Cutting a 15-site piece of the square lattice into fragments: lower bounds in the Hubbard model

The sites, with one orbital each, lie on a square grid:

 1   2       3   4
 5   6   7   8   9
10  11  12  13  14
        15

The 20 nearest-neighbour bonds are 1–2, 3–4, 5–6–7–8–9, 10–11–12–13–14, 1–5, 2–6, 3–8, 4–9, 5–10, 6–11, 7–12, 8–13, 9–14 and 12–15. The Hamiltonian is H = −t Σ hᵢⱼ + U Σ nᵢ↑nᵢ↓, where hᵢⱼ = Σσ (c†ᵢσ cⱼσ + h.c.) hops along a bond. Here t = 1 and U = 12, so energies are in units of t.

We bound E₀, the lowest energy of this finite lattice model with 15 electrons, using interacting pieces of at most six sites.

Bounds are rounded outwards (lower ones down, upper ones up). Gaps and percentages come from the printed numbers.

From above, the best determinant found gives −3.262 and a matrix-product state of bond dimension 200 gives E₀ ≤ −4.075, with a hopping energy of −7.78. For a lower bound, put xᵢ = nᵢ − 1 and qᵢ = xᵢ²/2. Since Σxᵢ = 0, the on-site terms equal 12Σqᵢ. If H is cut into pieces, E₀ is at least the sum of their lowest eigenvalues, each taken over all electron numbers N and spins S (Anderson's bound).

Start with the squares with linking pieces. A linking piece is a bond that those rings miss, with its neighbours if that makes at most six. Each term is shared equally among those of the seven pieces that contain it. Like pieces share a row.

piece | how many | N, S | energy ≥
−(h₁₂ + h₁₅ + h₂₆) − (1/2)h₅₆ + 12(q₁ + q₂) + 6q₅ + 4q₆ | 2 | 4, 0 | −1.0508
−(1/2)(h₅₆ + h₆,₁₁) − (h₅,₁₀ + h₁₀,₁₁) + 6q₅ + 4(q₆ + q₁₁) + 12q₁₀ | 2 | 4, 0 | −0.9419
−h₆₇ − (1/2)(h₆,₁₁ + h₁₁,₁₂) − (1/3)h₇,₁₂ + 4(q₆ + q₇ + q₁₁ + q₁₂) | 2 | 4, 0 | −1.1322
−(1/3)h₇,₁₂ − (1/2)(h₁₁,₁₂ + h₁₂,₁₃) − h₁₂,₁₅ + 4(q₇ + q₁₁ + q₁₂ + q₁₃) + 12q₁₅ | 1 | 5, 3/2 | −0.6890

So E₀ ≥ −2×1.0508 − 2×0.9419 − 2×1.1322 − 0.6890 = −6.9388. The pieces' ground states disagree: ⟨h₁₁,₁₂⟩ is 0.46 in {7, 11, 12, 13, 15} but 0.82 in {6, 7, 11, 12} (the symmetry-averaged trial state has 0.32), and ⟨q₇⟩ is 0.005 in {7, 11, 12, 13, 15} but 0.072 in {7, 8, 12, 13} (the trial state has 0.022). Moving a little of a term to the piece where it contributes the higher energy raises the sum.

The next table tunes the shares, then adds a free-electron piece that spans the whole graph (its minimum is −Σ|one-electron levels|), and then lets overlapping pieces trade terms Sᵢ·Sⱼ, xᵢxⱼ and longer hops that cancel in the sum. A piece that lies inside a larger one is dropped.

pieces | how many | sites in each | equal | tuned | free piece | trades | gap/hopping energy | seconds
bonds | 20 | 2 | −15.61 | −15.23 | −13.42 | −13.42 | 120% | 1
stars (a site and its neighbours) | 14 | 3–5 | −7.75 | −5.34 | −5.34 | −5.24 | 15% | 4.5
connected triples | 39 | 3 | −9.54 | −7.64 | −7.64 | −7.57 | 45% | 4.6
squares with linking pieces | 7 | 4–5 | −6.94 | −6.08 | −6.08 | −5.94 | 24% | 1.6
connected sets of four | 73 | 4 | −8.88 | −5.55 | −5.55 | −5.26 | 15% | 56
fused squares (joined in pairs where they share a bond) with linking pieces | 6 | 5–6 | −5.70 | −4.80 | −4.80 | −4.72 | 8.3% | 20

For the fused squares with linking pieces, the three steps remove 55%, 0% and 5% of the equal shares' gap. The connected sets of four end above the squares with linking pieces, although the latter have up to five sites.

Here is a whole certificate on the fused squares with linking pieces, with the shares from the column “tuned” rounded. Copies are images under the symmetry (1↔4, 2↔3, 5↔9, 6↔8, 10↔14, 11↔13). A piece's slack is its mean in the symmetry-averaged trial state less its bound.

piece | copies | N, S | energy ≥ | slack
−(h₁₂ + h₁₅ + h₂₆) − 0.83h₅₆ − 0.7h₅,₁₀ − 0.29h₆,₁₁ − 0.21h₁₀,₁₁ + 12(q₁ + q₂) + 11.29q₅ + 6.03q₆ + 4.97q₁₀ − 0.13q₁₁ | 2 | 6, 0 | −1.211 | 0.114
−0.17h₅₆ − 0.3h₅,₁₀ − 0.18h₆₇ − 0.61h₆,₁₁ − 0.01h₇,₁₂ − 0.79h₁₀,₁₁ − 0.46h₁₁,₁₂ + 0.71q₅ + 3.42q₆ − 0.07q₇ + 7.03q₁₀ + 11.53q₁₁ − 0.05q₁₂ | 2 | 6, 0 | −0.569 | 0.088
−0.82(h₆₇ + h₇₈) − 0.1(h₆,₁₁ + h₈,₁₃) − 0.55h₇,₁₂ − 0.03(h₁₁,₁₂ + h₁₂,₁₃) + 2.55(q₆ + q₈) + 12.19q₇ − 0.02(q₁₁ + q₁₃) + 0.4q₁₂ | 1 | 6, 0 | −0.693 | 0.235
−0.43h₇,₁₂ − 0.51(h₁₁,₁₂ + h₁₂,₁₃) − h₁₂,₁₅ − 0.05q₇ + 0.62(q₁₁ + q₁₃) + 11.7q₁₂ + 12q₁₅ | 1 | 5, 3/2 | −0.549 | 0.088

So E₀ ≥ −2×1.211 − 2×0.569 − 0.693 − 0.549 = −4.802. The slacks of all copies add up to 0.727, which is this certificate's gap, and 32% of that lies in the piece on {6, 7, 8, 11, 12, 13}. The best entry in the table of all the cuts gives −4.72 ≤ E₀ ≤ −4.075.